An interlayer exciton in a magnetic field

The carriers' planes are d = 5 apart, so v = 1/√(r² + 25). In excitonic units the relative motion in the continuum plane has H = −½∇² + V, with V = −v + 0.125r² for equal masses and zero pseudomomentum in a field B = 1. Enclose E, the lowest level with angular momentum m = 0.

Bounds are rounded outwards (lower ones down, upper ones up), and coefficients so as to lower each tangent and raise the parabola. Gaps and percentages come from the printed numbers.

Near 0, v ≈ 0.2 − 0.004r², and far out v ≈ 1/r − 12.5/r³. Since V ≥ −1/r, the Coulomb level with no nodes, n = 1/2, gives E ≥ −1²/(2·0.5²) = −2. V is convex in 1/r, so it lies above its tangent at r = 1, 0.1864 − 0.2576/r. Hence E ≥ 0.1864 − 0.2576²/(2·0.5²) ≥ 0.0536. V is concave in r², so it lies below the parabola −0.1995 + 0.1286r² that touches at r = 1.4. Its frequency is ω = √0.2572, so E ≤ −0.1995 + ω ≤ 0.3077.

The positive function ψ = (r + 72)^(2664) exp(−37r) has
  Hψ/ψ = V − 684.5 + 98586.5/(r + 72) − 3547116/(r + 72)².
Interval arithmetic shows that this exceeds 0.299 everywhere, so by Barta's theorem E does too.
Some values, each from the unrounded v:
r | r·v | V | tangent | parabola | Hψ/ψ
0.04 | 0.00800 | −0.200 | −6.25 | −0.199 | 0.313
0.1 | 0.0200 | −0.199 | −2.39 | −0.198 | 0.313
0.3 | 0.0599 | −0.188 | −0.672 | −0.188 | 0.311
0.6 | 0.119 | −0.154 | −0.243 | −0.153 | 0.307
0.9 | 0.177 | −0.0956 | −0.0998 | −0.0953 | 0.304
1 | 0.196 | −0.0711 | −0.0712 | −0.0709 | 0.304
2 | 0.371 | 0.314 | 0.0576 | 0.315 | 0.308
3 | 0.514 | 0.954 | 0.101 | 0.958 | 0.342
6 | 0.768 | 4.37 | 0.143 | 4.43 | 0.778

Temple's E ≥ ⟨H⟩ − variance/(ρ − ⟨H⟩) needs a floor ρ under all but one level of m = 0. The tangent at r = 1.7, with n = 3/2, gives 0.914 − 1.262²/(2·1.5²) ≥ 0.56. Counting nodes in a staircase below V gives ρ = 1.299. The trial φ = (1 + 1.2r)exp(−1.2r) has Hφ = (1.44 − 0.864r)exp(−1.2r) + Vφ, so ⟨H⟩ ≈ 0.240000 − 0.192016 + 0.289352 = 0.337336, the first term being kinetic, with variance 0.0724. Subtracting 0.0724/0.962 gives E ≥ 0.262.

Lehmann's and Ritz's bounds from (1 + αr)exp(−αr), with a geometric sequence of α chosen afresh in each row. The moments (uncertified) are Ritz's, and the variance is that of the mixture with the highest Temple bound. Gaps are relative to the last ⟨v⟩.
functions | first α | ratio | ⟨r⟩ | ⟨v⟩ | variance | lower | upper | gap/⟨v⟩ | seconds, given the α
1 | 1.2 | – | 1.30 | 0.192 | 0.072 | 0.262 | 0.338 | 0.39 | 0.03
2 | 1.7 | 1.2 | 1.22 | 0.193 | 0.023 | 0.294 | 0.313 | 0.098 | 0.03
3 | 1.7 | 1.3 | 1.26 | 0.193 | 0.0065 | 0.3034 | 0.3100 | 0.034 | 0.04
5 | 1 | 1.2 | 1.25 | 0.193 | 0.0022 | 0.3063 | 0.3075 | 0.0062 | 0.03
8 | 1 | 1.2 | 1.25 | 0.193 | 4.9e-5 | 0.307122 | 0.307154 | 1.7e-4 | 0.08
12 | 0.9 | 1.2 | 1.25 | 0.193 | 2.8e-6 | 0.3071481 | 0.3071501 | 1.0e-5 | 0.1
17 | 0.7 | 1.2 | 1.25 | 0.193 | 1.3e-7 | 0.30714973 | 0.30714987 | 7.3e-7 | 0.2

So 0.30714973 ≤ E ≤ 0.30714987. Half of the variance comes from r < 3.0 with one function, and from r < 3.2 with 17. Relative to ⟨v⟩, the earlier lower bounds fall short of the best upper one by 1200% (Coulomb), 131% (tangent) and 4.2% (Barta).

Varying d:
d | tangent | parabola | lower | upper
1.75 | −0.2528 | 0.0486 | 0.03103 | 0.03111
3.5 | −0.0257 | 0.235 | 0.23317 | 0.23318
5 | 0.0536 | 0.3077 | 0.30714 | 0.30715
7 | 0.1084 | 0.3601 | 0.35988 | 0.35989
14 | 0.1786 | 0.429 | 0.42892 | 0.42894